Do the charges −1, −1.05 and 1.05 bind at masses 1, 0.9 and ∞?

In the 3D continuum (ħ = 1), three particles with masses 1, 0.9 and ∞ and charges −1, −1.05 and 1.05 have
H = p₁²/2 + 5p₂²/9 + 1.05/r₁₂ − 1.05/r₁₃ − 1.1025/r₂₃.
E is the bottom of the spectrum, with particle 3 fixed.

Final and intermediate bounds are rounded outwards (lower ones down, upper ones up), with their coefficients rounded in the safe direction. Percentages come from the printed numbers.

1. The threshold. The atom 13 has reduced mass 1 and energy −0.55125 and the atom 23 has reduced mass 0.9 and energy −0.5469778125, so binding means E < −0.55125. Far away, particle 2 feels −0.0525/r, which guarantees some binding but not how much.

2. One exponential. Any state's mean energy bounds E from above. Put r₁₂ = x + y, r₁₃ = x + z, r₂₃ = y + z, with volume r₁₂r₁₃r₂₃ dx dy dz. For the weight exp(−αx − βy − γz), let Π = αβγ. In units of 1/Π³, the overlap (the integral of 1) is 2(α + β + γ)(αβ + αγ + βγ) − 4Π, and the integral of 1/r₁₂ is 2α²β² + (α + β + γ)Π. By parts, ψ = e^(−F) has ⟨p²⟩ = ⟨∇²F⟩/2. Between two exponentials with exponents a, b and a′, b′ at a particle, its p² gives (a + b)(a′ + b′) − (ab′ + a′b)(1 − cos θ), with θ the angle there, and the integral of 1 − cos θ₁ is 4α²(β + γ). Take ψ = exp(r₁₂ − 4r₁₃ − 7r₂₃/2).
ψ² has (α, β, γ) = (6, 5, 15), Π = 450 and overlap 2·26·195 − 4·450 = 8340. 1/r₁₂ gives 2·30² + 11700 = 13500, 1/r₁₃ gives 2·90² + 11700 = 27900 and 1/r₂₃ gives 2·75² + 11700 = 22950.
Then p₁² gives −13500 + 4·27900 = 98100 and p₂² gives −13500 + (7/2)·22950 = 66825. The kinetic energy is (1/2)·98100 + (5/9)·66825 = 86175 and the net attraction is −1.05·13500 + 1.05·27900 + 1.1025·22950 = 323379/8.
Multiplying the exponents by λ gives ⟨H⟩ ≤ 10.3328λ² − 4.84680λ. At λ ≈ 0.2345, E ≤ −4.84680²/(4·10.3328) ≤ −0.56837. That is 3.1% below −0.55125.

3. Two exponentials. Take ψ = φ + 0.8χ, with φ = exp(r₁₂ − 6r₁₃ − 3r₂₃) and χ = exp(r₁₂ − 3r₁₃ − 6r₂₃).
φ² has (α, β, γ) = (10, 4, 18), Π = 720 and overlap 2·32·292 − 4·720 = 15808. 1/r₁₂ gives 2·40² + 23040 = 26240, 1/r₁₃ gives 2·180² + 23040 = 87840 and 1/r₂₃ gives 2·72² + 23040 = 33408.
Then p₁² gives −26240 + 6·87840 = 500800 and p₂² gives −26240 + 3·33408 = 73984. The kinetic energy is (1/2)·500800 + (5/9)·73984 = 2623520/9 and the net attraction is −1.05·26240 + 1.05·87840 + 1.1025·33408 = 101512.32.
φχ has (α, β, γ) = (7, 7, 18), Π = 882 and overlap 2·32·301 − 4·882 = 15736. 1/r₁₂ gives 2·49² + 28224 = 33026, 1/r₁₃ gives 2·126² + 28224 = 59976 and 1/r₂₃ gives 2·126² + 28224 = 59976. The three 1 − cos θ give 4900, 4900 and 18144.
Then p₁² gives 10·15736 + 9·4900 = 201460 and p₂² gives 10·15736 + 9·4900 = 201460. The kinetic energy is (1/2)·201460 + (5/9)·201460 = 1913870/9 and the net attraction is −1.05·33026 + 1.05·59976 + 1.1025·59976 = 94421.04.
χ² has (α, β, γ) = (4, 10, 18), Π = 720 and overlap 2·32·292 − 4·720 = 15808. 1/r₁₂ gives 2·40² + 23040 = 26240, 1/r₁₃ gives 2·72² + 23040 = 33408 and 1/r₂₃ gives 2·180² + 23040 = 87840.
Then p₁² gives −26240 + 3·33408 = 73984 and p₂² gives −26240 + 6·87840 = 500800. The kinetic energy is (1/2)·73984 + (5/9)·500800 = 2836928/9 and the net attraction is −1.05·26240 + 1.05·33408 + 1.1025·87840 = 104370.
Relative to φ², the other two have the weights 1.6·(40/49)³ ≈ 0.8703856 and 0.64·1³ = 0.64. The sums are about 39621.51 for the norm, 678328.8 for the kinetic energy and 250491.8 for the attraction.
Multiplying the exponents by λ gives ⟨H⟩ ≤ 17.1203λ² − 6.32211λ. At λ ≈ 0.1846, E ≤ −6.32211²/(4·17.1203) ≤ −0.58365.

4. Bazley's lower bound. Without 1.05/r₁₂ the ground state is exp(−1.05r₁₃ − 0.99225r₂₃), at −0.55125 − 0.5469778125 = −1.0982278125, and the next level is 0.410233359375 higher. The bare ground state has ⟨r₁₂⟩ = 3/2.1 + 3/1.9845 − (3·1.05² + 7·1.05·0.99225 + 3·0.99225²)/(2·2.04225³) ≤ 2.145, so by Cauchy–Schwarz 1.05/r₁₂ is at least 1.05/2.145 times its projector. That lifts this one state and leaves the next level where it is.
E ≥ −1.0982278125 + min(1.05/2.145, 0.410233359375) ≥ −0.68800.

Result: −0.68800 ≤ E ≤ −0.58365. The system is bound by at least 0.58365 − 0.55125 = 0.0324, or about 5.9% of the atom's binding energy. A large basis gives −0.58842 (uncertified), so the proof finds about 87% of the binding.
Step 3's state has ⟨1/r₁₂⟩ ≤ 0.335, ⟨1/r₁₃⟩ ≈ 0.752 and ⟨1/r₂₃⟩ ≈ 0.661. So it stays below −0.55125 while the coefficient of 1/r₁₂ is under 1.05 + 0.0324/0.335 ≥ 1.146.

Second case. Three particles with masses 1, 0.9 and ∞ and charges −1, −1.1 and 1.05 have
H = p₁²/2 + 5p₂²/9 + 1.1/r₁₂ − 1.05/r₁₃ − 1.155/r₂₃.

1. The threshold. The atom 13 has reduced mass 1 and energy −0.55125 and the atom 23 has reduced mass 0.9 and energy −0.60031125, so binding means E < −0.60031125. Far away, particle 1 feels 1/(20r), so any binding has to come from short distances.

2. One exponential. Take ψ = exp(−r₁₃/2 − 13r₂₃/2).
ψ² has (α, β, γ) = (1, 13, 14), Π = 182 and overlap 2·28·209 − 4·182 = 10976. 1/r₁₂ gives 2·13² + 5096 = 5434, 1/r₁₃ gives 2·14² + 5096 = 5488 and 1/r₂₃ gives 2·182² + 5096 = 71344.
Then p₁² gives (1/2)·5488 = 2744 and p₂² gives (13/2)·71344 = 463736. The kinetic energy is (1/2)·2744 + (5/9)·463736 = 2331028/9 and the net attraction is −1.1·5434 + 1.05·5488 + 1.155·71344 = 82187.32.
Multiplying the exponents by λ gives ⟨H⟩ ≤ 23.598λ² − 7.4879λ. At λ ≈ 0.1587, E ≤ −7.4879²/(4·23.598) ≤ −0.5939. That is 1.1% above −0.60031125.

3. Two exponentials. Take ψ = φ + 2χ/3, with φ = exp(r₁₂ − 8r₁₃ − 4r₂₃) and χ = exp(r₁₂ − 3r₁₃ − 8r₂₃).
φ² has (α, β, γ) = (14, 6, 24), Π = 2016 and overlap 2·44·564 − 4·2016 = 41568. 1/r₁₂ gives 2·84² + 88704 = 102816, 1/r₁₃ gives 2·336² + 88704 = 314496 and 1/r₂₃ gives 2·144² + 88704 = 130176.
Then p₁² gives −102816 + 8·314496 = 2413152 and p₂² gives −102816 + 4·130176 = 417888. The kinetic energy is (1/2)·2413152 + (5/9)·417888 = 1438736 and the net attraction is −1.1·102816 + 1.05·314496 + 1.155·130176 = 367476.48.
φχ has (α, β, γ) = (9, 10, 23), Π = 2070 and overlap 2·42·527 − 4·2070 = 35988. 1/r₁₂ gives 2·90² + 86940 = 103140, 1/r₁₃ gives 2·207² + 86940 = 172638 and 1/r₂₃ gives 2·230² + 86940 = 192740. The three 1 − cos θ give 10692, 12800 and 40204.
Then p₁² gives 14·35988 + 11·10692 = 621444 and p₂² gives 21·35988 + 12·12800 = 909348. The kinetic energy is (1/2)·621444 + (5/9)·909348 = 2447746/3 and the net attraction is −1.1·103140 + 1.05·172638 + 1.155·192740 = 290430.6.
χ² has (α, β, γ) = (4, 14, 22), Π = 1232 and overlap 2·40·452 − 4·1232 = 31232. 1/r₁₂ gives 2·56² + 49280 = 55552, 1/r₁₃ gives 2·88² + 49280 = 64768 and 1/r₂₃ gives 2·308² + 49280 = 239008.
Then p₁² gives −55552 + 3·64768 = 138752 and p₂² gives −55552 + 8·239008 = 1856512. The kinetic energy is (1/2)·138752 + (5/9)·1856512 = 9906944/9 and the net attraction is −1.1·55552 + 1.05·64768 + 1.155·239008 = 282953.44.
Relative to φ², the other two have the weights (4/3)·(112/115)³ ≈ 1.231684 and (4/9)·(18/11)³ ≈ 1.947408. The sums are about 146715.3 for the norm, 4587337 for the kinetic energy and 1276221 for the attraction.
Multiplying the exponents by λ gives ⟨H⟩ ≤ 31.267λ² − 8.6986λ. At λ ≈ 0.1391, E ≤ −8.6986²/(4·31.267) ≤ −0.6049.

4. Bazley's lower bound. Without 1.1/r₁₂ the ground state is exp(−1.05r₁₃ − 1.0395r₂₃), at −0.55125 − 0.60031125 = −1.15156125, and the next level is 0.4134375 higher. The bare ground state has ⟨r₁₂⟩ = 3/2.1 + 3/2.079 − (3·1.05² + 7·1.05·1.0395 + 3·1.0395²)/(2·2.0895³) ≤ 2.094, so by Cauchy–Schwarz 1.1/r₁₂ is at least 1.1/2.094 times its projector.
E ≥ −1.15156125 + min(1.1/2.094, 0.4134375) ≥ −0.7382.

Result: −0.7382 ≤ E ≤ −0.6049. The system is bound by at least 0.6049 − 0.60031125 ≥ 0.0045, or about 0.75% of the atom's binding energy, which step 2's state missed. A large basis gives −0.6100 (uncertified), so the proof finds about 46% of the binding.
Step 3's state has ⟨1/r₁₂⟩ ≤ 0.321, ⟨1/r₁₃⟩ ≈ 0.619 and ⟨1/r₂₃⟩ ≈ 0.790. So it stays below −0.60031125 while the coefficient of 1/r₁₂ is under 1.1 + 0.0045/0.321 ≥ 1.114.